One electron on the bare nuclei of ethane

The 8 nuclei of C₂H₆ are fixed by this idealized Z-matrix, in bohr and degrees:
C1
C2 C1 2.85
H3 C1 2.05 C2 111
H4 C1 2.05 C2 111 H3 −120
H5 C1 2.05 C2 111 H3 120
H6 C2 2.05 C1 111 H3 −60
H7 C2 2.05 C1 111 H3 180
H8 C2 2.05 C1 111 H3 60
One nonrelativistic electron in ℝ³ has H = −½Δ − Σ Zᵢ/rᵢ in atomic units. We enclose the deepest levels of this ion, C₂H₆¹⁷⁺.

Bounds are rounded outwards (lower ones down, upper ones up). Percentages come from the printed numbers.

Near a nucleus Z, the other 7 attract by Φ + U₁ + U₂ + …, where the multipole Uₗ has the angular mean square (Mₗrˡ)²/(2l+1), so M₁ is the field. Its 1s level should be near e = −Z²/2 − Φ. Distances are shown rounded, but all sums use them unrounded.
C1 and C2: Φ = 6/2.85 + 3×1/2.05 + 3×1/4.06 ≈ 4.307, so e ≈ −22.307. The fields at C1, 0.74 from C2, 0.24 from H3, 0.24 from H4, 0.24 from H5 and 3 more, combine to M₁ = 0.643; M₂ = 0.182 and M₃ = 0.199.

Cutting space into disjoint balls and their exterior, with Neumann conditions, lowers every level. For a nucleus alone in a ball of radius d, the slopes of hydrogen's regular s and p solutions at Zd give floors, in units of Z²: C (d = 0.9) has its first two levels above −0.504×36 and −0.183×36; H (d = 0.6) has no level under −2.557. In C1's ball the others attract by at most Σ Z/(distance − 0.9) ≈ 6/1.95 + 3×1/1.15 + 3×1/3.16, which rounds up to 6.7. The exterior's potential is harmonic, so it is lowest on some ball's surface. For each ball, here are that attraction, the floors under its first two levels, and the floor under the potential on its surface.
ball | others | first | second | surface
C1, C2 | 6.7 | −24.9 | −13.3 | −13.4
H3 (the worst H) | 7.3 | −9.9 | – | −9.0
So at most 2 levels lie under ρ = −13.4, set by C1's surface, and the ground energy is at least −24.9, against −162 for the united atom.

With that count, Temple's lower bound lies about σ²/(−13.4 − e) under the energy of a trial function with variance σ². A plain 1s has σ² ≈ M₁²/Z² + 9M₂²/2Z⁴ + 45M₃²/Z⁶. The factor 1 + Σ Uₗ(1/(lZ²) + r/((l+1)Z)), over l ≤ L, cancels those multipoles and gains about 9M₁²/4Z⁴ + 15M₂²/2Z⁶ + 525M₃²/8Z⁸.
C1 and C2: σ² ≈ 0.643²/36 + 0.182²/288 + 0.199²/1037 ≈ 0.012, and with every remainder bounded it is at most 0.012, costing 0.012/8.91 = 0.0013. Polarizing gains 0.00072 + 5.3×10⁻⁶ + 1.5×10⁻⁶, and leaves σ² ≤ 0.00022, 6.4×10⁻⁵, 1.4×10⁻⁵ for L = 1, 2, 3.

Lehmann's method treats the 2 functions together: if (H−λ)(H−ρ) is negative on the span of m of them, m levels lie between λ and ρ. Terms between sites are bounded by Cauchy–Schwarz. This and Ritz's upper bounds take 0.2 s of interval arithmetic. The table has each level's enclosure without polarization, its widths before rounding as L grows, and the best enclosure.
level | near | L=0 | widths at L=1, 2, 3 | best | width/Φ
1 | C1/C2 | [−22.3087, −22.3069] | 0.0004, 0.0004, 0.0004 | [−22.3081, −22.3076] | 0.01%
2 | C1/C2 | [−22.3083, −22.3065] | 0.0004, 0.0004, 0.0004 | [−22.3077, −22.3072] | 0.01%

C1 and C2, 2.85 apart, have an element of H − e of at most 0.0005 between their functions, which limits the widths more than σ² does. Levels 1 and 2 aren't resolved, and differ by at most 0.00090. The balls' −24.9 was 12% too low.